Weighted cluster bounds for the attractive Hubbard model on the distorted diamond chain at n = 1

Spin-½ electrons move on an infinite one-dimensional lattice with sites A, B and C in each cell. Each cell's bonds, with the far end's cell offset in brackets, are of two types:
  α (strong sides): A–B, C–A(1), with t = 1
  β (weak sides): A–C, B–A(1), with t = 0.3
Coordination numbers are 4 for A, and 2 for B and C.

  H = −Σ_bonds t T_ij + Σ_sites (U/2) q_i²,

with T_ij = Σ_σ (c†_iσ c_jσ + h.c.) and q_i = n_i − 1. Here U = −2. There is n = 1 electron per site, and e is the ground-state energy per site. How well do clusters of 2 to 7 sites, and stars, bound e from below?

Bounds are rounded outwards (lower ones down, upper ones up), and levels are rounded down unless marked “about”. Unless stated otherwise, gaps and percentages come from the printed numbers.

Single bonds. Sharing each site's terms equally among its bonds writes H as a sum of two-site operators h.
  α, 2 per cell (1 = A, 2 = B): h = −T_12 − 0.25 q_1² − 0.5 q_2². Its covalent and even ionic singlets form [[0, −2], [−2, −0.75]]. With N = 0 to 4 electrons the lowest levels are −0.75, −0.375 − 0.125√65 ≥ −1.3828, −0.375 − 0.125√265 ≥ −2.4099, −0.375 − 0.125√65 ≥ −1.3828 and −0.75.
  β, 2 per cell (1 = A, 2 = C): h = −0.3 T_12 − 0.25 q_1² − 0.5 q_2². Its covalent and even ionic singlets form [[0, −0.6], [−0.6, −0.75]]. The levels are −0.75, −0.7, −0.375 − 0.075√89 ≥ −1.0826, −0.7 and −0.75.
The minima add, so e ≥ [2 × (−2.4099) + 2 × (−1.0826)]/3 ≥ −2.3284.

Stars. Give each site its own terms and half of each of its bonds. Its neighbours then enter through a single orbital 2, with hopping ½√(Σt²).
  A: Σt² = 2 × 1² + 2 × 0.3², so h = −√0.545 T_12 − q_1², with lowest levels −1, −0.5 − 0.05√318 ≥ −1.3917, −0.5 − 0.9√3 ≥ −2.0589, −0.5 − 0.05√318 ≥ −1.3917 and −1 for N = 0 to 4.
  B and C: Σt² = 1² + 0.3², so h = −√0.2725 T_12 − q_1², with lowest levels −1, −0.5 − 0.05√209 ≥ −1.2229, −0.5 − 0.1√134 ≥ −1.6576, −0.5 − 0.05√209 ≥ −1.2229 and −1 for N = 0 to 4.
So e ≥ [−2.0589 + 2 × (−1.6576)]/3 ≥ −1.7914.

Upper bounds come from trial states. Uncorrelated sites, filled at random so as to minimize just the on-site terms, have energy −1. A BCS state (on-site pair amplitudes up to 0.34) gives e ≤ −1.5779. Matrix-product states of bond dimension 16, 40 and 100 give e ≤ −1.6228, −1.6248 and −1.6250. A gap is the distance from a lower bound to −1.6250, relative to the energy −1 + 1.6250 = 0.6250 gained over the uncorrelated sites.

Anderson's clusters. Averaging a ground state over the lattice's symmetries keeps its energy and gives equivalent terms equal means. The equivalent sites are B ~ C. So if a cluster operator h has the same total coefficient, for each type of term, as one cell of H, then 3e = ⟨h⟩, which is at least the lowest level λ of h over all sectors of particle number and Sᶻ. Particle–hole symmetry makes a chemical potential unnecessary. A cluster's means refer to the lowest state of h, or to a mixture if there are several. The table gives the lower bound on e when each total is shared equally, and when the shares are optimized. Sites are named by position, so B1 is site B of cell 1.
row | sites | shape | bonds | largest sector | equal weights | optimized | gap | seconds
(a) | A0 B0 C0 | path | 1α 1β | 9 | −2.0801 | −1.9789 | 57% | <0.1
(b) | A0 B0 A1 | path | 1α 1β | 9 | −2.0247 | −1.9753 | 56% | <0.1
(c) | A0 B0 C0 A1 | 4-ring | 2α 2β | 36 | −1.9259 | −1.9259 | 48% | <0.1
(d) | A0 B0 C0 A1 B1 | 4-ring, one dangling site | 3α 2β | 100 | −1.7341 | −1.6601 | 5.6% | 0.1
(e) | C0 A1 B1 C1 A2 B2 | 4-ring, two dangling sites | 4α 2β | 400 | −1.6473 | −1.6424 | 2.8% | 0.2
(f) | A0 B0 C0 A1 B1 C1 | 4-ring, two dangling sites | 3α 3β | 400 | −1.7775 | −1.6450 | 3.2% | 0.4
(g) | A0 B0 C0 A1 B1 C1 A2 | two 4-rings | 4α 4β | 1225 | −1.7788 | −1.6362 | 1.8% | 0.9
With equal weights (f) and (g) each lose to some smaller cluster. Optimized, (e) with 6 sites beats every equal-weight row.

Number the sites as listed, from 1. Row (a) has bonds α 12, β 13. Its optimized weights round to
  h = −2 T_12 − 0.6 T_13 − q_1² − 2.01 q_2² + 0.01 q_3².
With 0, 1, 2, … electrons the lowest levels are about −3.00, −3.84, −5.937, −5.934, −5.937, −3.84, −3.00. The proved minimum gives e ≥ −5.9375/3 ≥ −1.9792. A separate certificate, not shown, has less rounded coefficients, and its own minimum over all particle numbers gives −1.9789.

Row (d) has bonds α 12 34 45, β 13 24. Its optimized weights round to
  h = −0.11 T_12 − 1.02 T_34 − 0.87 T_45 − 0.17 T_13 − 0.43 T_24 + 0.11 q_1² − 1.11 q_4² − 0.22 q_2² − q_3² − 0.78 q_5².
The levels are about −3.00, −3.51, −4.84, −4.982, −4.980, −4.982, −4.980, −4.982, −4.84, −3.51, −3.00. The proved minimum gives e ≥ −4.9825/3 ≥ −1.6609. A separate certificate with less rounded coefficients gives −1.6601.

Row (e) has bonds α 12 23 45 56, β 24 35. Its optimized weights round to
  h = −0.85(T_12 + T_56)/2 − 1.15(T_23 + T_45)/2 − 0.6(T_24 + T_35)/2 − (q_2² + q_5²)/2 − 0.61(q_1² + q_6²)/2 − 1.39(q_3² + q_4²)/2.
The levels are about −3.00, −3.43, −4.21, −4.42, −4.927, −4.73, −4.927, −4.73, −4.927, −4.42, −4.21, −3.43, −3.00. The proved minimum gives e ≥ −4.9272/3 = −1.6424.

Row (g) has bonds α 12 34 45 67, β 13 24 46 57. In its certificate, h is the sum over rows of the coefficient times the average of the operators.
operators | equal share | mean at equal shares (uncertified) | optimized coefficient, rounded
T_ij on α bonds, total −2:
  T_12, T_67 | 1/2 | 1.82 | −0.05
  T_34, T_45 | 1/2 | 1.32 | −1.95
T_ij on β bonds, total −0.6:
  T_13, T_57 | 1/2 | 0.15 | −0.17
  T_24, T_46 | 1/2 | 0.09 | −0.43
q_i² on A, total −1:
  q_1², q_7² | 2/3 | 0.69 | 0.01
  q_4² | 1/3 | 0.63 | −1.01
q_i² on B and C, total −2:
  q_2², q_6² | 1/2 | 0.69 | −0.03
  q_3², q_5² | 1/2 | 0.76 | −1.97
The levels are about −3.00, −3.49, −4.84, −4.869, −4.903, −4.907, −4.910, −4.907, −4.910, −4.907, −4.903, −4.869, −4.84, −3.49, −3.00. The proved minimum gives e ≥ −4.9096/3 ≥ −1.6366. A separate certificate with less rounded coefficients gives −1.6362. Equal weights let ⟨T_12⟩ exceed ⟨T_34⟩ by 0.50, and the optimum brings both to about 1.27.

Reweighting (g) gains 0.1426, or 93% of its gap at equal weights. By the unrounded bounds of separate runs, reweighting only T_ij gives 43% of that gain and only q_i² gives 12%.

The gap 0.0112 of (g) splits among the terms of H by the difference of their uncertified means:
term | coefficient per site | mean in the bound | in the best trial state | part of the gap
T_ij on α bonds | −2/3 | 1.26696 | 1.27427 | −0.0049
T_ij on β bonds | −0.2 | 0.28951 | 0.18742 | 0.0204
q_i² on A | −1/3 | 0.65237 | 0.65547 | −0.0010
q_i² on B and C | −2/3 | 0.77422 | 0.77936 | −0.0034
These approximate parts add up to 0.0111.

Result: −1.6362 ≤ e ≤ −1.6250, a gap of 1.8%. The lower bound comes from the separate certificate for row (g). The best mean-field energy found, −1.5779, is too high by 0.0471 to 0.0583.